Foreseeing from small pieces where a 2-RDM bound needs help: one B–H σ bond and two B–N π bonds of the molecule B=NN

The molecule BH₃N₂ (SMILES B=NN, with its heavy atoms numbered from the left). Its heavy atoms lie in the xy plane. Bond lengths in Å: B–N2 1.24; B–H4 1.14. We keep 6 electrons in 6 localized RHF/6-31G orbitals, and freeze the other 16. Filled in the mean field: 1 = σ(B–H4), 2 = πz(B–N2), 3 = π(B–N2). Empty: 4 = πz*(B–N2), 5 = π*(B–N2), 6 = σ*(B–H4).

H = Σ h_pq E_pq + ½ Σ (pq|rs)(E_pq E_rs − δ_qr E_ps), where E_pq = a_p†a_q + b_p†b_q, and a and b annihilate up and down electrons. Our bounds are for this finite model, defined by these rounded integrals, with h_pq = h_qp, (pq|rs) = (qp|rs) = (rs|pq) and all others zero. Repulsion integrals under 2 were replaced by their mean field. All energies are in millihartree.
h11 = −2392, h22 = −2527, h33 = −2518, h44 = −2066, h55 = −2063, h66 = −1492, h13 = 1, h16 = −151, h24 = 143, h35 = 160, h56 = 6
(11|11) = 633, (11|22) = 284, (11|33) = 292, (11|44) = 390, (11|55) = 378, (11|66) = 623, (22|22) = 554, (22|33) = 498, (22|44) = 446, (22|55) = 426, (22|66) = 294, (33|33) = 538, (33|44) = 417, (33|55) = 457, (33|66) = 302, (44|44) = 462, (44|55) = 422, (44|66) = 394, (55|55) = 460, (55|66) = 382, (66|66) = 660
(12|12) = 8, (13|13) = 9, (14|14) = 39, (15|15) = 36, (16|16) = 147, (23|23) = 24, (24|24) = 115, (25|25) = 12, (26|26) = 6, (34|34) = 12, (35|35) = 125, (36|36) = 7, (45|45) = 19, (46|46) = 27, (56|56) = 25
(11|16) = −40, (11|24) = 74, (11|35) = 77, (22|16) = 50, (22|24) = −110, (22|35) = −100, (33|16) = 52, (33|24) = −85, (33|35) = −105, (44|16) = 68, (44|24) = −5, (44|35) = −11, (55|15) = −2, (55|16) = 66, (55|24) = −21, (55|35) = −21, (66|16) = −66, (66|24) = 71, (66|35) = 74
(12|14) = 16, (12|26) = 6, (12|46) = 13, (13|15) = 18, (13|36) = 7, (13|56) = 14, (14|26) = 13, (14|46) = 29, (15|36) = 14, (15|56) = 27, (16|24) = 17, (16|35) = 17, (23|25) = −9, (23|34) = −7, (23|45) = 15, (24|35) = 96, (25|34) = 12, (26|46) = 12, (34|45) = 3, (35|56) = −2, (36|56) = 13

We want to raise a lower bound on the energy E of the lowest singlet. In a large molecule, trying every condition would be too slow. Can small pieces of it, as in the method of increments, tell us which to add? The variational 2-RDM (two-electron reduced density matrix) lower bound, or bootstrap, is a semidefinite program. Its unknowns are the one- and two-body moments (expectation values), and it minimizes ⟨H⟩ under conditions that the true state meets. The moments that it finds, the minimizer, need not be those of any state. They can be taken real, and averaged over spin rotations and the changes of orbitals' signs that leave H unchanged. We start with the sum rules ⟨N⟩ = 6, ⟨E_pq N⟩ = 6⟨E_pq⟩ and ⟨S²⟩ = 0, and with ⟨O†O⟩ ≥ 0 for every O that removes two electrons (the P condition), adds two (Q) or moves one (G). At each step we try several further conditions, and keep the cheapest that gains at least three quarters as much as the best.

For orbital 1, say, α1 = a1†a1, β1 = b1†b1, α1′ = 1 − α1, n1 = E11, m1 = 2 − n1, S1 is its spin, and z1, s1 and d1 project on zero, single and double occupation. A configuration lists the number of electrons in each orbital. The upper bound comes from a trial state, here the lowest singlet eigenvector, at −9003.528. Its main configurations, with their weights rounded down, are 222000 94.3%, 211110 2.0%, 220020 1.3%, 202200 1.1%, 022002 0.54%, 212100 0.11%. Numbers are computed in floating point unless they are called proved. Proved bounds are rounded outwards. Unproved energies and gains can be off by 1 in their last digit, as we round them so that they add up. Working uses the printed numbers, an expectation value given without working uses the unrounded moments, and a 0 may be a small number rounded.

We group each empty orbital with the filled one with which it has the largest exchange integral (pq|pq), which gives {1,6}, {2,4} and {3,5}. A piece is a few of these groups, with the other orbitals frozen at their mean-field occupations. P, Q and G are exact for two electrons or two holes, so the error starts with pairs of groups. We compare them with the lowest singlet of each such piece that has two to four empty orbitals.
piece | filled orbitals | largest integral that excites both | gap
{1,2,4,6} | σ(B–H4) and πz(B–N2) | (16|24) = 17 | 1.227
{1,3,5,6} | σ(B–H4) and π(B–N2) | (16|35) = 17 | 1.315
{2,3,4,5} | πz(B–N2) and π(B–N2) | (24|35) = 96 | 1.452
If these errors simply added, the whole bound's would be 3.994.

Step 1. P, Q and G give −9008.170, which leaves a gap of 4.642. We show a few of the moments, rounded, in units of 10⁻⁴. We mostly pick ones that differ a lot from the trial state's, or that a test below depends on.
moment | meaning | trial state | minimizer
z1 | σ(B–H4) empty | 69 | 88
m1m2 | holes in σ(B–H4) times holes in πz(B–N2) | 14 | 127
m1m3 | holes in σ(B–H4) times holes in π(B–N2) | 15 | 145
m1n4 | holes in σ(B–H4) times electrons in πz*(B–N2) | 38 | 151
m1n6 | holes in σ(B–H4) times electrons in σ*(B–H4) | 245 | 317
E31E65 | electrons from σ(B–H4) to π(B–N2) and from π*(B–N2) to σ*(B–H4) | −123 | −220
E42E53 | electrons from πz(B–N2) to πz*(B–N2) and from π(B–N2) to π*(B–N2) | −2702 | −2904
Against the trial state, the minimizer changes the terms of H that move no electrons by +5.59. Among the others, it saves most on moving two electrons from πz(B–N2) and π(B–N2) to πz*(B–N2) and π*(B–N2) (−3.56), then a pair from π(B–N2) to π*(B–N2) (−1.98), then a pair from σ(B–H4) to σ*(B–H4) (−1.70).
With K = n4 + n5 + n6 electrons excited, ⟨K(K − 1)⟩/⟨K⟩ would be 1 for double excitations alone. It is 1.06 in the trial state and 1.43 in the minimizer, whose excitations come in larger bunches.

To find the numbered tests, we scan thousands of simple inequalities at the minimizer, and pick a few that it breaks, favouring short ones with a large estimated gain.

Erdahl's T2 condition is ⟨O†O + OO†⟩ ≥ 0 for any sum O of products of a creator followed by two annihilators. The three-body terms cancel.
(1) This tests the amplitude for moving two electrons from σ(B–H4) and π*(B–N2) to π(B–N2) and σ*(B–H4) with the T2 operators u = b1†a1a6, v = b2†a1a4 and w = b3†a1a5, writing (u,v) for ⟨u†v + vu†⟩.
(u,u) = ⟨α1β1′α6 + α1′β1α6′⟩ = ⟨½ m1 − z1 + ⅔ S1·S6⟩ = ½(177) − 88 + ⅔(0) = 0.5
(v,v) = ⟨α1β2′α4 + α1′β2α4′⟩ = ⟨½ m1 − ¼ m1m2 − ¼ m1n4 + ¼ m2n4 + ⅓ S1·S2 + ⅓ S1·S4 + ⅓ S2·S4⟩ = ½(177) − ¼(127) − ¼(151) + ¼(840) + ⅓(−9) + ⅓(9) + ⅓(−152) ≈ 178
(w,w) = ⟨α1β3′α5 + α1′β3α5′⟩ = ⟨½ m1 − ¼ m1m3 − ¼ m1n5 + ¼ m3n5 + ⅓ S1·S3 + ⅓ S1·S5 + ⅓ S3·S5⟩ = ½(177) − ¼(145) − ¼(157) + ¼(927) + ⅓(−11) + ⅓(9) + ⅓(−146) ≈ 195
(u,v) = ⟨−a6†b2†b1a4⟩ = ⟨−⅓ E21E64 − ⅙ E61E24⟩ = −⅓(−207) − ⅙(98) ≈ 53
(u,w) = ⟨−a6†b3†b1a5⟩ = ⟨−⅓ E31E65 − ⅙ E61E35⟩ = −⅓(−220) − ⅙(93) ≈ 58
(v,w) = ⟨−a5†b2†b3a4⟩ = ⟨−⅓ E23E54 − ⅙ E53E24⟩ = −⅓(−482) − ⅙(713) ≈ 42
For O = 6u − v − w, (O,O) = 36(0.5) + 178 + 195 − 12(53) − 12(58) + 2(42) = −857, which is impossible. The trial state gives 75.

(2) An odd number of electrons in σ(B–H4), πz*(B–N2) and σ*(B–H4) leaves a net spin. With Y = m1 − n4 − n6 + 1 and T = S1 − S4 − S6, Y + 2Tz is odd, so its square is at least 1, and averaging over rotations gives 3Y² + 4T² ≥ 3.
⟨Y²⟩ = ⟨1 + 3 m1 − n4 − n6 + 2 z1 + 2 d4 + 2 d6 − 2 m1n4 − 2 m1n6 + 2 n4n6⟩ = 10000 + 3(177) − 538 − 159 + 2(88) + 2(170) + 2(69) − 2(151) − 2(317) + 2(63) = 9678
⟨T²⟩ = ⟨¾ s1 + ¾ s4 + ¾ s6 − 2 S1·S4 − 2 S1·S6 + 2 S4·S6⟩ = ¾(2) + ¾(198) + ¾(22) − 2(9) − 2(0) + 2(−6) = 136.5
⟨3Y² + 4T² − 3⟩ = 3(9678) + 4(136.5) − 30000 = −420, which is impossible. The trial state gives 150.

T1 is like T2, but for products of three annihilators. Braces limit O to some orbitals. Doublet or quartet limits O to that spin. We can ask that a few orbitals have a positive reduced density matrix, with only the electron numbers and spins that the other orbitals can complete. Its higher moments are new unknowns, shared with any other condition on those orbitals.
A condition's cost is its number of Lagrange multipliers: one for an equation or inequality, and r(r + 1)/2 for each spin block with r rows, which makes 2034 for P, Q and G. Its gain is the rise in the bound when we add it and solve again. Its gain in its piece is defined in the same way, for the piece made of its own orbitals, with the conditions kept so far that lie there.
condition | cost | gain in its piece | gain
T1 on {1,2,4,6} | 220 | 1.218 | 0.768
T1 on {2,3,4,5} | 220 | 0.233 | 0.441
quartet T2 on {1,2,4,6} | 300 | 1.218 | 0.949
quartet T2 on {1,3,5,6} | 300 | 1.306 | 0.987
quartet T2 on {2,3,4,5} | 300 | 0.233 | 0.384
density matrix of {1,3,5,6} | 860 | 1.315 | 1.461
We keep the density matrix of {1,3,5,6}, and the gap falls to 3.181.

Step 2.
moment | meaning | trial state | minimizer
z1 | σ(B–H4) empty | 69 | 83
m1m2 | holes in σ(B–H4) times holes in πz(B–N2) | 14 | 205
m1n4 | holes in σ(B–H4) times electrons in πz*(B–N2) | 38 | 221
S1·S4 | spin correlation of σ(B–H4) and πz*(B–N2) | −1 | 17
E52E43 | electrons from πz(B–N2) to π*(B–N2) and from π(B–N2) to πz*(B–N2) | 750 | 906
⟨K(K − 1)⟩/⟨K⟩ is 1.38, against 1.06 in the trial state.

The negative eigenvalues of the whole T1 matrix, over spin orbitals, add up to −774 in those units, with most weight on products of the orbitals 146 (24%), 235 (17%), 144 (5%) and 245 (5%). Those of T2 add up to −3376, led by 2†16 (7%), 2†14 (6%), 4†24 (4%) and 4†35 (4%).

(3) The spin of πz*(B–N2) can couple to σ(B–H4) only while that holds one electron, and S1·S4 is −¾ in a singlet and ¼ in a triplet. So S1·S4 ≤ ¼ s1.
⟨¼ s1 − S1·S4⟩ = ¼(12) − 17 = −14, which is impossible. The trial state gives 4.6.

(4) An odd number of electrons in σ(B–H4), πz(B–N2) and σ*(B–H4) leaves a net spin. With Y = m1 − m2 − n6 + 1 and T = S1 + S2 + S6, Y + 2Tz is odd, so 3Y² + 4T² ≥ 3.
⟨Y²⟩ = ⟨1 + 3 m1 − m2 − n6 + 2 z1 + 2 z2 + 2 d6 − 2 m1m2 − 2 m1n6 + 2 m2n6⟩ = 10000 + 3(177) − 519 − 149 + 2(83) + 2(144) + 2(65) − 2(205) − 2(288) + 2(74) = 9609
⟨T²⟩ = ⟨¾ s1 + ¾ s2 + ¾ s6 + 2 S1·S2 + 2 S1·S6 + 2 S2·S6⟩ = ¾(12) + ¾(230) + ¾(20) + 2(−18) + 2(1) + 2(−7) = 148.5
⟨3Y² + 4T² − 3⟩ = 3(9609) + 4(148.5) − 30000 = −579, which is impossible. The trial state gives 312.

T2′ extends T2 by letting each of its two squares add its own single annihilators, on any of the same orbitals, to O.
condition | cost | gain in its piece | gain
T1 on {1,3,5,6} | 220 | 0.000 | 0.000
quartet T2 on {1,2,4,6} | 300 | 1.218 | 0.923
quartet T2 on {1,3,5,6} | 300 | 0.000 | 0.000
quartet T2 on {2,3,4,5} | 300 | 0.233 | 0.518
density matrix of {1,2,4,6} | 860 | 1.227 | 1.475
T2′ on {1,3,5,6} | 2928 | 0.000 | 0.000
T2′ on {2,3,4,5} | 2928 | 1.129 | 0.996
The last addition has cut the gain of quartet T2 on {1,3,5,6} from 0.987 to 0.000. We keep the density matrix of {1,2,4,6}, and the gap falls to 1.706.

Step 3.
moment | meaning | trial state | minimizer
d4 | πz*(B–N2) doubly occupied | 131 | 149
n4 | electrons in πz*(B–N2) | 488 | 530
n5 | electrons in π*(B–N2) | 524 | 568
S3·S4 | spin correlation of π(B–N2) and πz*(B–N2) | 35 | 48
E42E53 | electrons from πz(B–N2) to πz*(B–N2) and from π(B–N2) to π*(B–N2) | −2702 | −2827

(5) This tests the amplitude for moving two electrons from σ(B–H4) and πz*(B–N2) to πz(B–N2) and σ*(B–H4) with the T2 operators u = b4†a2a4, v = b3†a2a3 and w = b6†a1a4.
(u,u) = ⟨α2α4β4′ + α2′α4′β4⟩ = ⟨½ n4 − d4 + ⅔ S2·S4⟩ = ½(530) − 149 + ⅔(−155) ≈ 12.7
(v,v) = ⟨α2α3β3′ + α2′α3′β3⟩ = ⟨½ m3 − z3 + ⅔ S2·S3⟩ = ½(556) − 164 + ⅔(−61) ≈ 73
(w,w) = ⟨α1α4β6′ + α1′α4′β6⟩ = ⟨½ n4 − ¼ m1n4 + ¼ m1n6 − ¼ n4n6 + ⅓ S1·S4 + ⅓ S1·S6 + ⅓ S4·S6⟩ = ½(530) − ¼(56) + ¼(247) − ¼(11) + ⅓(−1) + ⅓(2) + ⅓(−5) ≈ 309
(u,v) = ⟨−a3†b4†b3a4⟩ = ⟨⅔ S3·S4⟩ = ⅔(48) = 32
(u,w) = ⟨−a2†b6†b4a1⟩ = ⟨−⅓ E21E64 − ⅙ E61E24⟩ = −⅓(−123) − ⅙(58) ≈ 31
(v,w) = 0
For O = 10u − 4v − w, (O,O) = 100(12.7) + 16(73) + 309 − 80(32) − 20(31) + 8(0) = −433, which is impossible. The trial state gives 291.

condition | cost | gain in its piece | gain
density matrix of {2,3,4,5} | 860 | 1.452 | 1.469
T2′ on {1,2,4,6} | 2928 | 0.000 | 0.000
T2′ on {1,3,5,6} | 2928 | 0.000 | 0.000
T2′ on {2,3,4,5} | 2928 | 1.129 | 0.757
We keep the density matrix of {2,3,4,5}, and the gap falls to 0.237.

At three of the three steps, a condition with the largest gain in its piece also gained most in the whole. These three additions cost 2580. Leaving out each addition in turn would lose 1.176, 1.140 and 1.469. For comparison, P, Q and G would leave 1.714 with all of T1 at a cost of 2695, or 0.363 with all of T2′ at a cost of 30201.

For the conditions that we kept, the Lagrange multipliers write H as a constant plus terms with nonnegative expectation values (a sum-of-squares certificate, too long to print). Rounding them and the trial state, checking in exact arithmetic and rounding the result outwards proves −9003.766 ≤ E ≤ −9003.528.
Evaluating the certificate in the trial state shows where the remaining gap is, rounded so as to add up: 0.011 in P, 0.005 in Q, 0.065 in G, 0.019 in the density matrix of {1,3,5,6}, 0.020 in the density matrix of {1,2,4,6} and 0.117 in the density matrix of {2,3,4,5}.